Delsarte–Yudin and Cohn–Woo three-point bounds for 13 axes on ℝP⁷ with the logarithmic repulsion −ln r

N = 13 undirected axes in ℝ⁸ act as classical particles. Two at an angle θ have the distance r = sin θ. The energy E sums −ln r over all 78 pairs, and E₀ is its minimum.

Bounds are rounded outwards (lower ones down, upper ones up). The percentages that pairs and triples leave or close come from the printed bounds.

With t = cos²θ, a pair has f(t) = −½ ln(1 − t). The zonal polynomials of ℝP⁷ are P₁ = (8t − 1)/7, P₂ = (40t² − 20t + 1)/21, P₃ = (896t³ − 840t² + 180t − 5)/231, P₄ = (3840t⁴ − 5376t³ + 2240t² − 280t + 5)/429, … By the addition theorem, each structure factor S_k = 1 + (2/13) Σ_pairs P_k(t) is a sum of squares. For h = Σ c_k P_k,
E = 84.5 c₀ − 6.5 h(1) + Σ_pairs (f − h) + 6.5 Σ_(k≥1) c_k S_k,
so E₀ ≥ 84.5 c₀ − 6.5 h(1) if h ≤ f and c₁, c₂, … ≥ 0.

Where should h touch f? The uniform moments are ⟨t^j⟩ = 1/8, 3/80, … If S₁ to S_m vanished, a particle's 12 partners would have Σ t^j = 13⟨t^j⟩ − 1 = 5/8, −41/80, … up to j = m. Rule m, the Gauss or Radau quadrature for these sums, puts w partners at each root t of a polynomial. As f's derivatives are nonnegative, its Hermite interpolant there is an h ≤ f. Each has c_k ≥ 0, and proves E₀ ≥ 6.5 Σ w f. The last column is the rule's own 1 + Σ w P_(m+1)(t), which no real configuration can make negative. All entries are calculated from the unrounded t and w.
m | polynomial | t (w) | f(t) | lower bound | S_(m+1)
1 | 96t − 5 | 0.052 (12) | 0.02674 | 2.0860 | 1.0
At m = 2, the rule has a root outside (0, 1). Rule 1 has S₃ = 1.1, S₄ = 0.88, S₅ = 1.1, S₆ = 0.94, S₇ = 1.0, and nothing negative up to k = 12, so by duality those degrees add nothing.

The tangent at t = 0.05 is, to 6 decimals,
h = 0.025647 + 0.526316(t − 0.05)
= −0.000669 + 0.526316t
= 0.06512 + 0.460526 P₁.
Here f − h = (t − 0.05)² f⁽²⁾(ξ)/2 ≥ 0, h(1) = 0.52565 and E₀ ≥ 2.085.

Rule 1 needs equiangular axes with Σ_z (x·z)(z·y) = (13/8) x·y. Among the 11 triangles on a pair, positive minus negative products of cosines would number (−3/8)/√t = −1.6432, so 4.6784 would be positive, which isn't an integer. About one particle, each of its partners would see others at azimuthal cosines 0.186 (×4.678), −0.296 (×6.322), so (from the unrounded values) their structure factors on S⁶ would start 0, 0, 1.3, 1, 0.95, 1.17.

For three distinct particles x, y, z let u = x·y, v = x·z, p = y·z − uv and q = (1 − u²)(1 − v²). The zonal polynomials of the azimuths about x become Q₀ = 1, Q₁ = p, Q₂ = (7p² − q)/6, Q₃ = (3p³ − pq)/2, Q₄ = (33p⁴ − 18p²q + q²)/16, Q₅ = (143p⁵ − 110p³q + 15pq²)/48, … Averaged over triples, for i, j of the parity of k, M_k[i, j] = 11⟨u^i v^j Q_k⟩ + ⟨u^(i+j) (1 − u²)^k⟩ is positive semidefinite, by the same addition theorem, and the Gram determinant requires q ≥ p². A semidefinite program adds this up to total degree D, and interval arithmetic verifies its bound (D = 20 lost precision and is left out).
D | moments | nearest shells t (w) with w > 0.06, uncertified | lower bound | seconds
8 | 14 | 0.05 (12) | no gain | 0.3
12 | 33 | 0.05 (12) | no gain | 0.9
16 | 63 | 0.05 (12) | no gain | 1.7

The best of 1000 numerical descents has, numerically, 2 kinds of site (12 + 1). Its pairs lie at t = 0.007 (×6), 0.037 (×12), 0.049 (×24), 0.050 (×12), 0.051 (×12), 0.100 (×12), where f = 0.003356, 0.01904, 0.02497, 0.02575, 0.02606, 0.05244 (at the unrounded t). Its verified energy gives 2.0860 ≤ E₀ ≤ 2.0989. Random positions average 5.965, so the correlation energy (the amount that the upper bound saves) is 3.866. Pairs alone leave 0.33% of the correlation energy. Triples close 0% of that at D = 8, 0% at D = 12 and 0% at D = 16, leaving 0.33%.